A moment hierarchy for spins 5/2 on a triangulated polyhedron with 18 vertices

All 18 sites have spin s = 5/2. H = Σ J Sᵢ·Sⱼ over 48 bonds:
J = 1 on the path 1–2–…–18, 1–3, 1–7, 2–5, 2–7, 2–10, 2–11, 3–5, 3–6, 3–7, 4–6, 5–9, 5–10, 6–8, 6–9, 7–11, 8–11, 8–12, 8–14, 9–14, 9–15, 10–15, 10–18, 11–18, 12–14, 12–16, 12–18, 13–16, 14–16, 15–17, 15–18, 16–18
It has 1.0×10¹⁴ states and 8 site symmetries. Enclose its ground-state energy E₀.

Bounds are rounded outwards (lower ones down, upper ones up). Gaps and percentages come from the printed bounds.

Luttinger–Tisza. As a matrix, J + diag(μ) ⪰ 0 for μ = 1.76 on {1,4,13,17}, 2.28 on {2,5,6,7,12,14,15,18}, 1.67 on {3,16} and 2.65 on {8,9,10,11}. Then H + ½Σ μSᵢ² is a sum of squares, and E₀ ≥ −½Σ μ s(s+1) = −½(4×1.76×8.75 + 8×2.28×8.75 + 2×1.67×8.75 + 4×2.65×8.75) ≥ −171.59. With s² instead, unentangled states have ⟨H⟩ ≥ −122.57.

Or split H into solvable pieces and their symmetry images, and add up the minima. S(A) sums the spins on the sites A:
  0.5 S(1,2,3,7)² ≥ 0; likewise S(3,4,5,6)², S(12,13,14,16)² and S(15,16,17,18)²
  0.25 S₂·S(5,11) ≥ −0.25×(5/2)×(5 + 1) = −3.75 [8 images]
  0.25 S(2,5,10)² ≥ 0.25×(1/2)×(3/2) = 0.1875; likewise S(6,7,8)², S(9,14,15)² and S(11,12,18)²
  0.25 S(2,10,11)² ≥ 0.25×(1/2)×(3/2) = 0.1875 [8 images]
  0.25 S₈·S(12,14) ≥ −0.25×(5/2)×(5 + 1) = −3.75; likewise S₉·S(5,6), S₁₀·S(15,18) and S₁₁·S(2,7)
Pairs in several pieces get their full J: 0.5 + 2×0.25 = 1 on 2–5, 2–11; 2×0.5 = 1 on 2–10, 8–9 (and pairs equivalent by symmetry). Subtract the squares' s(s+1) terms, 17×8.75 = 148.75. So E₀ ≥ −8×3.75 + 4×0.1875 + 8×0.1875 − 4×3.75 − 148.75 = −191.5. Luttinger–Tisza's optimum would make 0.25 S₈·S(12,14) ≈ −3.95, below its minimum.

Matrix-product states of spin 0 keeping 10, 30, 100 and 300 multiplets (68 s) certify E₀ ≤ −131.56, −138.71, −140.32 and −140.96. From below, minimize ⟨H⟩ over moments that obey ⟨O†O⟩ ≥ 0 for O in a growing span of operators, and two commutator conditions that any ground state meets. Quadratics are Sᵢ·Sⱼ, Sᵢ×Sⱼ and the symmetric traceless tensors SᵢᵃSⱼᵇ (also with i = j). Gaps are relative to the best trial energy, −140.96:
  the identity and the 18 spins, which is Luttinger–Tisza with the best μ (28 moments, <0.1 s): E₀ ≥ −171.11, gap 21%
  + quadratics on the 48 bonds (528 moments, 0.3 s): E₀ ≥ −146.08, gap 3.6%
  + quadratics on 112 pairs within distance 2 (1438 moments, 3 s): E₀ ≥ −144.77, gap 2.7%
  + quadratics on all 153 pairs (1620 moments, 6 s): E₀ ≥ −144.28, gap 2.4%
  + ⟨[H, Sᵢ·Sⱼ×Sₖ]⟩ = 0 (1620 moments, 4 s): E₀ ≥ −144.11, gap 2.2%
  + ⟨[O†, [H, O]]⟩ ≥ 0 (1620 moments, 16 s): E₀ ≥ −143.74, gap 2.0%
So −7.986 ≤ E₀/18 ≤ −7.831. Entanglement gains at least −122.57 + 140.96 = 18.39, and the enclosure's width, 2.78, is 15% of that.

The quadratics gain 26.83 in reaching −144.28. That bound falls to −148.20 (15% of the gain lost) without Sᵢ·Sⱼ, falls to −166.02 (81% of the gain lost) without Sᵢ×Sⱼ and barely changes without the tensors.

Uncertified mean ⟨Sᵢ·Sⱼ⟩ in the last relaxation (trial state in brackets), for 54 of the 153 pairs:
  distance 1: −5.34 (−5.52) on 8 pairs like 1–2, −2.17 (−1.87) on 4 pairs like 1–3, −2.16 (−2.06) on 8 pairs like 2–3, −3.70 (−3.69) on 4 pairs like 2–5, 3.41 (3.68) on 4 pairs like 2–7, −3.23 (−3.10) on 8 pairs like 2–10, −5.97 (−6.06) on 8 pairs like 2–11
  distance 2: −5.03 (−5.41) on 2 pairs like 1–4
  distance 3: −5.84 (−5.86) on 4 pairs like 1–9
  distance 4: 0.04 (0.12) on 4 pairs like 1–13
The pieces' gap of 36% arises as the trial state's unrounded correlations give 0.5 S(1,2,3,7)² ≈ 4.2 against 0, 0.25 S₂·S(5,11) ≈ −2.4 against −3.75, 0.25 S(2,5,10)² ≈ 1.6 against 0.1875, 0.25 S(2,10,11)² ≈ 2.0 against 0.1875 and 0.25 S₈·S(12,14) ≈ −3.03 against −3.75.

With ⟨H⟩ at most the trial energy, quadratics and commutators certify that in any ground state ⟨Sᵢ·Sⱼ⟩, averaged over the 4 pairs like 2–7, is in [−0.43, 5.25], which leaves its sign open. Likewise S(S+1) ≤ 22.7, so the total spin is at most 4.